A two-dimensional donor in a lens-shaped cavity and an electric field

Hard parabolas keep an electron to r + z < 3 and r − z < 3, with H = −½∇² − 1/r + 0.2z, in effective atomic units. Enclose E, the lowest level that is odd in y, in the continuum (y, z) plane.

Bounds are rounded outwards (lower ones down, upper ones up), as are the least and greatest ratios before they are added. Gaps come from the printed numbers.

The cavity runs from z = −1.5 to 1.5, so the free atom gives E ≥ −2/9 − 0.3.

With ξ = r + z, η = r − z and ψ = y f(ξ)g(η), r(H − ε)ψ/ψ = α(ξ) + β(η) − 1, where
  αf = −ξf″ − 1.5f′ + (0.05ξ² − ½εξ)f,
  βg = −ηg″ − 1.5g′ + (−0.05η² − ½εη)g.
For positive f and g that vanish at the wall, min α + min β ≥ 1 proves E ≥ ε, and max α + max β ≤ 1 proves E ≤ ε, since (H − ε)ψ/ψ then has one sign (Barta). Put ξ = 3t in f and η = 3t in g, with derivatives in t from now on. When a quotient's numerator and denominator are expanded in t^j(1 − t)^(n − j), it is a weighted mean of the ratios of their coefficients.

At ε = 0.69:
  αf = −(1/3)t f″ − 0.5f′ − (1.035t − 0.45t²)f, and a finite α needs f″(1) = −(3/2)f′(1),
  f = (1 − t)(32 − 5t − 11t² + 4t³) = 32 − 37t − 6t² + 15t³ − 4t⁴,
  α = (18.5 − 4.62t − 4.425t² + 9.135t³ − 9.09t⁴ + 1.8t⁵)/(32 − 5t − 11t² + 4t³),
  with ratios 18.5/32 ≈ 0.5781, 87.88/155 ≈ 0.5670, 162.095/289 ≈ 0.5609, 153.14/261 ≈ 0.5867, 69.925/115 ≈ 0.6080, 11.3/20 ≈ 0.5650.
  6βg = −2t g″ − 3g′ − (6.21t + 2.7t²)g, and a finite β needs g″(1) = −(3/2)g′(1),
  g = (1 − t)(26 + 3t − 7t² − 4t³ + 2t⁴) = 26 − 23t − 10t² + 3t³ + 6t⁴ − 2t⁵,
  β = (69 + 7.54t + 17.17t² − 74.63t³ + 43.74t⁴ − 1.62t⁵ − 5.4t⁶)/[6(26 + 3t − 7t² − 4t³ + 2t⁴)],
  with ratios 69/156 ≈ 0.4423, 421.54/954 ≈ 0.4419, 1089.87/2388 ≈ 0.4564, 1449.45/3108 ≈ 0.4664, 1033.27/2208 ≈ 0.4680, 382.35/810 ≈ 0.4720, 55.8/120 ≈ 0.4650.
Since 0.560 + 0.441 > 1, E ≥ 0.69.

At ε = 0.75:
  αf = −(1/3)t f″ − 0.5f′ − (1.125t − 0.45t²)f,
  f = (1 − t)(19 − 2t − 8t² + 3t³) = 19 − 21t − 6t² + 11t³ − 3t⁴,
  α = (10.5 − 0.875t − 7.2t² + 8.1t³ − 6.975t⁴ + 1.35t⁵)/(19 − 2t − 8t² + 3t³),
  with ratios 10.5/19 ≈ 0.5526, 51.625/93 ≈ 0.5551, 94.3/174 ≈ 0.5420, 86.25/157 ≈ 0.5494, 36.625/69 ≈ 0.5308, 4.9/12 ≈ 0.4083.
  6βg = −2t g″ − 3g′ − (6.75t + 2.7t²)g,
  g = (1 − t)(31 + 4t − 9t² − 4t³ + 2t⁴) = 31 − 27t − 13t² + 5t³ + 6t⁴ − 2t⁵,
  β = (81 + 1.75t − 4.7t² − 60.05t³ + 51.3t⁴ − 2.7t⁵ − 5.4t⁶)/[6(31 + 4t − 9t² − 4t³ + 2t⁴)],
  with ratios 81/186 ≈ 0.4355, 487.75/1140 ≈ 0.4279, 1219.05/2856 ≈ 0.4268, 1558.65/3720 ≈ 0.4190, 1075.45/2646 ≈ 0.4064, 395.7/972 ≈ 0.4071, 61.2/144 ≈ 0.4250.
Since 0.556 + 0.436 < 1, E ≤ 0.75.

Polynomials fitted to flatten α and β do better, and are checked exactly. Numerical solutions guide the fits and each ε. The ranges are taken at ε ≈ E, and gaps are relative to the rise 0.942 above the free level. Degree 2 gave no enclosure.
degree | range of α | range of β | lower | upper | relative gap | seconds
3 | 0.22 | 0.12 | 0.58 | 1.10 | 0.55 | 0.2
4 | 0.019 | 0.052 | 0.679 | 0.757 | 0.083 | 0.08
6 | 4.0e-4 | 5.0e-4 | 0.71878 | 0.71978 | 0.0011 | 0.2
8 | 3.1e-6 | 1.7e-6 | 0.7192796 | 0.7192849 | 5.6e-6 | 0.1
11 | 1.1e-9 | 1.2e-9 | 0.7192822193 | 0.7192822219 | 2.8e-9 | 0.2
α and β approach the separation constants 0.5606 and 0.4394 (uncertified).

Varying the coefficient of z:
coefficient of z | lower | upper
−0.2 | 0.71928 | 0.71929
0 | 0.72241 | 0.72242
0.2 | 0.71928 | 0.71929
0.4 | 0.70991 | 0.70992
E is concave in that coefficient, so at 0.2 the chords give −0.047 ≤ ⟨z⟩ ≤ −0.015.